Band minimum with Raman-type spin–orbit coupling, in a rectangular lattice with plane group p2mg

A spin-½ particle in the infinite plane has H = p² + 0.3 p₁σy + 0.05 σz + V, where p₁ and p₂ are the components of −i∇ along ∇x and across it (on the side of ∇y), and

V = 0.2 C₁ − 0.1 C₂ − 0.1 C₃
C₁ = cos y
C₂ = cos 2y
C₃ = sin x sin 2y

The coordinates are the phases bᵢ·r of the cell's reciprocal basis, so ∇² = ∂x² + 0.5∂y², with energies in units of ħ²b₁²/2m. Reciprocal vectors G = (h, j) have integer entries, and |G|² = h² + 0.5j². Bound its least energy E₁ over all Bloch vectors.

Bounds are rounded outwards (lower ones down, upper ones up), and squared distances are rounded up. Percentages come from the printed numbers.

Term by term V ≥ −(0.2×1 + 0.1×1 + 0.1×1) = −0.4, and subdividing the cell proves V ≥ v = −0.331. First bound E₀, the least energy of p² + V, whose eigenfunction is positive and so fully symmetric.

function | t = p² | mean square
f₁ = 1 | 0 | 1
f₂ = cos y | 0.5 | 1/2
f₃ = sin x sin y | 1.5 | 1/4
f₄ = cos 2y | 2 | 1/2
f₅ = sin x sin 2y | 3 | 1/4
f₆ = cos 3y | 4.5 | 1/2
f₇ = sin x sin 3y | 5.5 | 1/4

C₁f₁ = f₂
C₂f₁ = f₄
C₃f₁ = f₅
Vf₁ = 0.2 f₂ − 0.1 f₄ − 0.1 f₅
C₁f₂ = (1/2) f₁ + (1/2) f₄
C₂f₂ = (1/2) f₂ + (1/2) f₆
C₃f₂ = (1/2) f₃ + (1/2) f₇
Vf₂ = 0.1 f₁ − 0.05 f₂ − 0.05 f₃ + 0.1 f₄ − 0.05 f₆ − 0.05 f₇

Orthogonal to f₁ and f₂, p² + V ≥ t + v ≥ 1.5 − 0.331 = 1.169. So E = −0.048 is a lower bound if the Schur complement of p² + V − E on f₁ and f₂ is nonnegative. Each other function lowers that by at most the product of its couplings over t + v − E, which leaves [[a, b], [b, c]], with
a = 0.048 − 0.005/1.717 − 0.0025/2.717 ≥ 0.0441
c = 0.249 − 0.000625/1.217 − 0.005/1.717 − 0.00125/4.217 − 0.000625/5.217 ≥ 0.2451
|b| = |0.1 + 0.005/1.717| ≤ 0.103
As a > 0 and ac ≥ b², E₀ ≥ −0.048. From above, f₁ + u f₂ has energy (0.2 u + 0.225 u²)/(1 + 0.5 u²), and u = −0.41 gives E₀ ≤ −0.040. More functions give −0.04620 ≤ E₀ ≤ −0.04619.

Without V the least energy is min [p² − √(0.09 p² + 0.0025)] = −0.05, so E₁ ≥ −0.3810. Multiplying the minimizing spinor plane wave by that eigenfunction gives E₁ ≤ E₀ − 0.05 ≤ −0.0961. Completing squares, H = (p₁ + 0.15σy)² + p₂² − 0.0225 + 0.05σz + V. A gauge field, even a matrix one, can't bring the kinetic energy below that of the spinor's modulus, so this diamagnetic inequality gives E₁ ≥ E₀ − 0.0225 − 0.05 ≥ −0.1187. Or give a share s of p² to the spin terms and the rest to V, and add the two parts' least energies. These rows include the best of s = 0.1, 0.2, …, 0.9:

s | spin part ≥ | lattice part ≥ | E₁ ≥
0.2 | −0.1181 | −0.0574 | −0.1755
0.4 | −0.0674 | −0.0744 | −0.1418
0.6 | −0.0542 | −0.1023 | −0.1565

V's symmetries, with the spin turned to match and time reversed for each reflection, leave 1/4 of the zone, a quadrilateral with corners Γ = (0, 0), Y = (0, 1/2), X = (1/2, 0) and S = (1/2, 1/2). Keep 86 spinor waves, and use H ≥ p² − 0.3 |p| − 0.381 on the rest, with |p| ≥ |G| − max |k|, in a Schur complement at energy 0.4, to get a lower matrix. Cut the domain into cells, and let μ be the lower matrix's least eigenvalue at k, which is at most the lowest band there. For any point c, μ − |k − c|² is concave in k, so its least value at the corners bounds the whole cell. With rounded entries, eight triangles give E₁ ≥ −0.1028:

corners | μ there | c | squared distance to c | least difference
Γ, (0, 1/4), (1/8, 1/8) | −0.0963, −0.0759, −0.0877 | (0.04, 0.04) | 0.0024, 0.0237, 0.0109 | −0.0996
Γ, (1/4, 0), (1/8, 1/8) | −0.0963, −0.0739, −0.0877 | (0.08, 0) | 0.0064, 0.0289, 0.0099 | −0.1028
(0, 1/4), Y, (1/4, 1/4) | −0.0759, −0.0474, −0.0535 | (0.08, 0.26) | 0.0065, 0.0352, 0.0290 | −0.0826
(1/8, 1/8), (0, 1/4), (1/4, 1/4) | −0.0877, −0.0759, −0.0535 | (0.09, 0.16) | 0.0019, 0.0122, 0.0297 | −0.0896
(1/8, 1/8), (1/4, 0), (1/4, 1/4) | −0.0877, −0.0739, −0.0535 | (0.15, 0.1) | 0.0010, 0.0150, 0.0213 | −0.0889
(1/4, 0), X, (1/4, 1/4) | −0.0739, 0.0456, −0.0535 | (0.25, 0.04) | 0.0008, 0.0633, 0.0221 | −0.0756
(1/4, 1/4), Y, S | −0.0535, −0.0474, 0.0944 | (0.13, 0.37) | 0.0216, 0.0254, 0.1454 | −0.0751
(1/4, 1/4), X, S | −0.0535, 0.0456, 0.0944 | (1/4, 1/4) | 0, 0.0938, 0.0938 | −0.0535

Ritz's value at Γ gives E₁ ≤ −0.096201. The slack is the distance to the best upper bound, as a share of E₀ − E₁ ≈ 0.0500. Now bisect the worst cell repeatedly, each half keeping its parent's bound if that is better. Here the corner values and distances aren't rounded.

method | E₁ ≥ | slack | time
diamagnetic | −0.1187 | 45% | –
sharing, s = 0.4 | −0.1418 | 91% | –
two triangles | −0.1195 | 47% | 16 ms
eight triangles | −0.1027 | 13% | 0.1 s
30 triangles | −0.096205 | 0.0080% | 0.4 s

So −0.096205 ≤ E₁ ≤ −0.096201. The spin terms gain between 1.00 and 1.01 times what they do without V. At other couplings:

spin–orbit terms times | E₀ − E₁ | without V | a near-best k
0.5 | [0.0500, 0.0501] | 0.0500 | (0, 0)
1 | [0.0500, 0.0501] | 0.0500 | (0, 0)
1.5 | [0.0629, 0.0630] | 0.0630 | (0.20, 0)